Proving Temple's hypothesis for ¹Σ⁺, ³Σ⁺ and ³Π in NH⁶⁺ at R = 1 bohr

Two electrons move in the continuum around fixed nuclei: N and H are a distance R apart, where R = 1. In atomic units Ĥ = h₁ + h₂ + 1/r₁₂, with h = −∇²/2 − 7/r_N − 1/r_H. Energies omit the nuclear repulsion, 7/1 = 7. The point group is C∞v, of whose rotations about the z axis only multiples of 45° are used to sort the states. In each of the sectors ¹Σ⁺ (totally symmetric), ³Σ⁺ and ³Π (transforming like x), the levels are E₀ ≤ E₁ ≤ …, with each multiplet counted once. How much repulsion must a bound on E₁ keep for Temple's inequality to bound E₀?

Bounds are rounded outwards (lower ones and ρ down, upper ones up). Gaps and widths come from the printed numbers, and the gaps are rounded up.

For a normalized ψ of K symmetrized correlated Gaussians, λ = ⟨Ĥ⟩ is an upper bound and r = (Ĥ − λ)ψ is the residual. If λ < ρ ≤ E₁, then (Ĥ − E₀)(Ĥ − ρ) ≥ 0, which gives Temple's E₀ ≥ λ − ‖r‖²/(ρ − λ). Even with half its kinetic energy, h is certified to stay above −52. So with T the electrons' kinetic energy and any s > 0, Ĥ + c ≥ (T + s)/2 for c = 104 + s/2. Dividing the product by Ĥ + c discounts the residual's short wavelengths, and gives the weighted bound E₀ ≥ λ − μ(ρ + c)/(ρ − λ) for a certified μ ≥ 2⟨r|(T + s)⁻¹|r⟩. Both norms are rounded up far enough to cover the rounding of λ.

The states of h below −2.8 are counted by the eigenvalues above 1 of its Birman–Schwinger kernel. Expanding that in 1300 Sturmians, with a bound on the rest, shows that eigenvalue number 15 is at most 0.879, so there are only 14: 6×σ + 3×π + δ. Gaussian orbitals |i⟩ approximate those, and 6×σ + 3×π + δ more, marked °, allow for correlation. Bounds on their residuals prove h ≥ Σ eᵢ|i⟩⟨i| − 2.8(1 − P), where P projects on all 28. These are the main ones used below, with their radius about the centre of charge, their mean inverse distance from each kind of centre (which shows where they sit) and their e:

orbital | √⟨r²⟩ | ⟨1/r_N⟩ | ⟨1/r_H⟩ | e
1σ | 0.276 | 7.00 | 1.00 | −25.502
2σ | 0.772 | 1.72 | 1.66 | −7.653
1π | 0.771 | 1.78 | 0.91 | −7.022
3σ | 0.922 | 1.78 | 0.69 | −6.808
4σ | 1.4 | 1.00 | 1.42 | −3.952
2π | 1.5 | 0.86 | 0.88 | −3.547
5σ | 1.7 | 0.81 | 0.76 | −3.440
3π | 1.8 | 0.82 | 0.55 | −3.253
6σ | 2.0 | 0.81 | 0.44 | −3.158
7σ° | 1.3 | 1.44 | 1.43 | −1.371
4π° | 1.4 | 1.41 | 0.74 | −1.027
9σ° | 1.4 | 1.62 | 0.87 | −0.637
5π° | 0.83 | 2.11 | 1.00 | 0.339
6π° | 0.47 | 5.09 | 0.98 | 13.816
12σ° | 0.41 | 12.04 | 0.98 | 21.181

Without repulsion a configuration has its bare energy, the sum of its e. A state with an electron outside P is only known to lie above −25.502 − 2.8 = −28.302, a ceiling on every bound from these orbitals. Bazley's projection restores part of the repulsion: by Cauchy–Schwarz, 1/r₁₂ is at least the operator that is (Q r₁₂ Q)⁻¹ on a set Q of configurations and 0 elsewhere, so that replacement lowers every level. A bound is set either by an eigenvalue of the matrix inside Q or by something left outside. Q starts from the lowest two configurations. Each later step adds the lowest one outside if that holds the bound down, and otherwise the one that gains most at that step. The first few give a certificate: with their bare energies D on a diagonal and a rounded matrix M ≥ Q r₁₂ Q, completing squares in D + M⁻¹ − x leaves as many negative ones as there are eigenvalues below x. That is done with the exact M⁻¹ and shown rounded, without terms under 0.0005, and rounding M and x can leave it a little below the table's row for the same configurations. The conclusions use each table's last row, and not these short certificates. Each table also shows how far below λ the two bounds on E₀ fall with that ρ, rounded up.

¹Σ⁺ has 12·13/2 (σ⊗σ) + 6·7/2 (π⊗π) + 2·3/2 (δ⊗δ) = 102 configurations. With K = 64 (3.0 s), λ = −46.7840222, ‖r‖² = 16.1, s = 20, c = 114 and μ = 1.13×10⁻⁵.

added to Q | its bare energy | ρ set by | ρ | ρ − λ | Temple gap | weighted gap
nothing |  | 1σ 2σ | −33.16 | 13.6240222 | 1.19 | 0.0000671
(1σ)² | −25.502 − 25.502 = −51.004 | 1σ 2σ | −33.16 | 13.6240222 | 1.19 | 0.0000671
1σ 2σ | −25.502 − 7.653 = −33.155 | 1σ 3σ | −32.31 | 14.4740222 | 1.12 | 0.0000638
1σ 3σ | −25.502 − 6.808 = −32.310 | Q's matrix | −31.88 | 14.9040222 | 1.09 | 0.0000623
1σ 4σ | −25.502 − 3.952 = −29.454 | Q's matrix | −31.85 | 14.9340222 | 1.08 | 0.0000622
1σ 7σ° | −25.502 − 1.371 = −26.873 | Q's matrix | −31.80 | 14.9840222 | 1.08 | 0.0000620
1σ 5σ | −25.502 − 3.440 = −28.942 | Q's matrix | −31.76 | 15.0240222 | 1.08 | 0.0000619
all 102 |  | Q's matrix | −31.62 | 15.1640222 | 1.07 | 0.0000614

Dropping the repulsion already gives ρ > λ. For the first three, with x = −31.878:

rows of M | rows of M⁻¹, to four decimals | diagonal of D + M⁻¹ − x
0.313  −0.056  −0.073 | 3.2974  0.2093  0.2788 | −15.8286
−0.056  0.793  0.067 | 0.2093  1.2832  −0.0870 | 0.0062
−0.073  0.067  0.813 | 0.2788  −0.0870  1.2622 | 0.8302

The quadratic form is about −15.829(v₁ − 0.013v₂ − 0.018v₃)² + 0.835(v₃ − 0.100v₂)² + 0.0006v₂². Outside Q nothing is below 1σ 4σ at −29.454, so E₁ ≥ −31.878.

³Σ⁺ has 12·11/2 (σ⊗σ) + 6·5/2 (π⊗π) + 2·1/2 (δ⊗δ) = 82 configurations. With K = 256 (32 s), λ = −31.76545, ‖r‖² = 10.5, s = 20, c = 114 and μ = 1.15×10⁻⁵.

added to Q | its bare energy | ρ set by | ρ | ρ − λ | Temple gap | weighted gap
nothing |  | 1σ 3σ | −32.31 | −0.54455 | no bound | no bound
1σ 2σ | −25.502 − 7.653 = −33.155 | Q's matrix | −31.94 | −0.17455 | no bound | no bound
1σ 3σ | −25.502 − 6.808 = −32.310 | Q's matrix | −31.10 | 0.66545 | 15.8 | 0.00144
1σ 6σ | −25.502 − 3.158 = −28.660 | Q's matrix | −31.07 | 0.69545 | 15.1 | 0.00138
1σ 9σ° | −25.502 − 0.637 = −26.139 | Q's matrix | −31.01 | 0.75545 | 13.9 | 0.00127
1σ 12σ° | −25.502 + 21.181 = −4.321 | Q's matrix | −31.00 | 0.76545 | 13.8 | 0.00125
1π 6π° | −7.022 + 13.816 = 6.794 | Q's matrix | −31.00 | 0.76545 | 13.8 | 0.00125
all 82 |  | Q's matrix | −30.94 | 0.82545 | 12.8 | 0.00116

In this order it takes two configurations to lift ρ above λ. For the first three, with x = −31.063:

rows of M | rows of M⁻¹, to four decimals | diagonal of D + M⁻¹ − x
0.822  −0.055  −0.009 | 1.2224  0.0853  0.0174 | −0.8696
−0.055  0.836  −0.237 | 0.0853  1.2486  0.1650 | 0.0016
−0.009  −0.237  1.798 | 0.0174  0.1650  0.5780 | 2.9810

The quadratic form is about 2.981(v₃ + 0.006v₁ + 0.055v₂)² − 0.870(v₁ − 0.097v₂)² + 0.0006v₂². Outside Q nothing is below 1σ 4σ at −29.454, so E₁ ≥ −31.063.

³Π has 12·6 (σ⊗π) + 6·2 (π⊗δ) = 84 configurations. With K = 128 (18 s), λ = −30.99374, ‖r‖² = 9.87, s = 20, c = 114 and μ = 3.26×10⁻⁵. This ψ also reaches ³Φ, which Bazley's bound puts above −28.302.

added to Q | its bare energy | ρ set by | ρ | ρ − λ | Temple gap | weighted gap
nothing |  | 1σ 2π | −29.049 | 1.94474 | 5.08 | 0.00143
1σ 1π | −25.502 − 7.022 = −32.524 | 1σ 2π | −29.049 | 1.94474 | 5.08 | 0.00143
1σ 2π | −25.502 − 3.547 = −29.049 | 1σ 3π | −28.755 | 2.23874 | 4.41 | 0.00125
1σ 3π | −25.502 − 3.253 = −28.755 | Q's matrix | −28.336 | 2.65774 | 3.72 | 0.00106
1σ 5π° | −25.502 + 0.339 = −25.163 | Q's matrix | −28.306 | 2.68774 | 3.68 | 0.00104
1σ 4π° | −25.502 − 1.027 = −26.529 | ceiling | −28.302 | 2.69174 | 3.67 | 0.00104

Dropping the repulsion already gives ρ > λ. For the first three, with x = −28.337:

rows of M | rows of M⁻¹, to four decimals | diagonal of D + M⁻¹ − x
0.757  −0.111  −0.205 | 1.3795  0.0958  0.1640 | −2.8075
−0.111  1.422  0.103 | 0.0958  0.7131  −0.0323 | 0.0011
−0.205  0.103  1.664 | 0.1640  −0.0323  0.6232 | 0.2052

The quadratic form is about −2.808(v₁ − 0.034v₂ − 0.058v₃)² + 0.215(v₃ − 0.125v₂)² + 0.0010v₂². Outside Q nothing is below the ceiling at −28.302, so E₁ ≥ −28.337, against the table's −28.336.

Below, E₀ is enclosed by λ and the smallest gap. Separate Ritz calculations bound E₁ from above. The width of E₀'s enclosure is given relative to the ionization energy (the ion's ground energy, from a separate trial function, less this level's upper bound: −25.501 + 46.784 = 21.283 for ¹Σ⁺, −25.501 + 31.765 = 6.264 for ³Σ⁺, −25.501 + 30.993 = 5.492 for ³Π).

sector | leading configurations of E₀ → E₁ (uncertified) | E₀ | width | E₁ | E₁ − E₀
¹Σ⁺ | (1σ)² (over 99%) → 1σ 2σ (96%) | [−46.7840836, −46.7840222] | 0.00029% | [−31.62, −31.565] | [15.164, 15.220]
³Σ⁺ | 1σ 2σ (97%) → 1σ 3σ (97%) | [−31.76661, −31.76545] | 0.019% | [−30.94, −30.916] | [0.825, 0.851]
³Π | 1σ 1π (98%) → not identified | [−30.99478, −30.99374] | 0.019% | [−28.302, −28.207] | [2.691, 2.788]

The second Ritz value of ψ's Gaussians, −30.765 in ¹Σ⁺ and −28.116 in ³Π, is above E₁ and would be a false ρ. The lowest triplet is ³Σ⁺, as the same methods give ³Π ≥ −30.99478 and at least −28.302 in every other sector.